Magnetization steps of spins 1/2 on a cuboctahedron with capped squares

All 18 sites have spin s = 1/2. H = Σ J Sᵢ·Sⱼ over 48 bonds:
J = 1 on the path 1–2–…–18, 1–6, 1–13, 1–17, 2–4, 2–6, 2–16, 2–17, 3–9, 3–16, 4–6, 4–8, 4–9, 5–7, 5–8, 6–13, 7–11, 7–12, 7–13, 8–10, 8–11, 9–15, 9–16, 10–15, 11–14, 11–15, 12–14, 13–17, 14–17, 14–18, 15–18, 16–18
Bound the lowest energy E(S) of each total spin. With M the total Sᶻ, which M are provably the ground state's in H − hM?

Bounds on E(S) are rounded outwards (lower ones down, upper ones up), and the largest ε is rounded up. Gaps, steps and percentages come from the printed numbers.

The polarized state has E(9) = 48×0.25 = 12. A magnon Σ uᵢS⁻ᵢ lowers this by ε if εuᵢ = Σⱼ J sⱼ(uᵢ − uⱼ). Here Σⱼ J sⱼ is 2 on {1,3,5,10,12,18} and 3 on {2,4,6,7,8,9,11,13…17}, which leads to ε(ε − 1)³(ε − 3)⁷(ε − 4)³(ε² − 6ε + 15/2)² = 0. The largest ε is the top root of ε² − 6ε + 15/2, just under 4.2248 (2-fold). Magnons are bosons whose hard cores and SᶻSᶻ repulsion (J > 0) only raise the energy, so E(9 − k) ≥ 12 − 4.2248k, and ε is the saturation field.

For S = 6, split H − 4.5M into solvable pieces and their symmetry images, whose minima add up to a lower bound. S(A) sums the spins on the sites A. M′ is a piece's own M:
  0.25 S(1,2,6)² − 0.75M′ is least at spin 1/2: 0.25×0.75 − 0.75×(1/2) = −0.1875 [24 images]
  0.25 S(2,4,6)² − 0.75M′ is least at spin 1/2: 0.25×0.75 − 0.75×(1/2) = −0.1875 [8 images]
Bonds in several pieces get their full J: 2×0.5 = 1 on 1–2, 2–4 (and bonds equivalent by symmetry). The pieces' fields total 4×0.75 = 3 on 1, 3, 5, 10, 12, 18; 6×0.75 = 4.5 on 2, 4, 6, 7, 8, 9, 11, 13…17. The field missing on single spins costs at most 6×1.5×(1/2) = 4.5. Subtract the squares' s(s+1) terms, 18. The sum is −24×0.1875 − 8×0.1875 − 4.5 − 18 = −28.5, so at M = S, E(S) ≥ −28.5 + 4.5S.

A moment bound minimizes ⟨H⟩ requiring only ⟨O†O⟩ ≥ 0 for spin polynomials O of a given degree (at degree 3, scalars and vectors on connected sites), and that S² acts as S(S+1) in the moments used. From degree 2 it also uses two facts about a sector's lowest state: ⟨[H, Sᵢ·Sⱼ×Sₖ]⟩ = 0, and ⟨[O, [H, O]]⟩ ≥ 0 for O = Σ c Sᵢ·Sⱼ. At S = 6 the sizes are 9 (<0.1 s), 258 (0.4 s) and 2127 (8 s) moments. Certified bounds on E(S), with the pieces retuned for each S:
S | multiplets | magnons ≥ | pieces ≥ | degree 1 ≥ | degree 2 ≥ | degree 3 ≥ | trial ≤
8 | 17 | 7.775 | 7.500 | −3.247 | 7.535 | 7.775 | 7.776
7 | 135 | 3.550 | 3.000 | −6.743 | 3.334 | 3.681 | 3.714
6 | 663 | −0.675 | −1.500 | −9.742 | −0.276 | −0.032 | 0.068
5 | 2244 | −4.900 | −6.000 | −12.250 | −3.272 | −3.035 | −2.846
4 | 5508 | −9.124 | −9.000 | −14.277 | −5.674 | −5.406 | −5.117
3 | 9996 | −13.349 | −12.000 | −15.837 | −7.535 | −7.275 | −6.954
2 | 13,260 | −17.574 | −12.000 | −16.953 | −8.880 | −8.628 | −8.245
1 | 11,934 | −21.799 | −12.000 | −17.661 | −9.694 | −9.430 | −9.112
0 | 4862 | −26.024 | −12.000 | −18.001 | −9.935 | −9.637 | −9.452

Relative to the spectrum's width, about 12 + 9.452 = 21.452, the worst gaps to the trial energies are 77% for magnons (at S = 0), 24% for pieces (at S = 3), 51% for degree 1 (at S = 8), 3.0% for degree 2 (at S = 2) and 1.8% for degree 3 (at S = 2).

M = S is lowest wherever its trial energy − hS is below the lower bound − hS′ of every other spin S′. That proves these steps below saturation:
  M = 0 between h = 0 and −9.43 + 9.452 = 0.022
  M = 5 between h = −2.846 + 5.406 = 2.56 and −0.032 + 2.846 = 2.814
  M = 6 between h = 0.068 + 3.035 = 3.103 and 3.681 − 0.068 = 3.613
  M = 7 between h = 3.714 + 0.032 = 3.746 and 7.775 − 3.714 = 4.061
  M = 8 between h = 7.776 − 3.681 = 4.095 and 12 − 7.776 = 4.224
The widest of these, at 2/3 of the full M, spans 12% of the saturation field. The table leaves M = 1, 2, 3 and 4 undecided.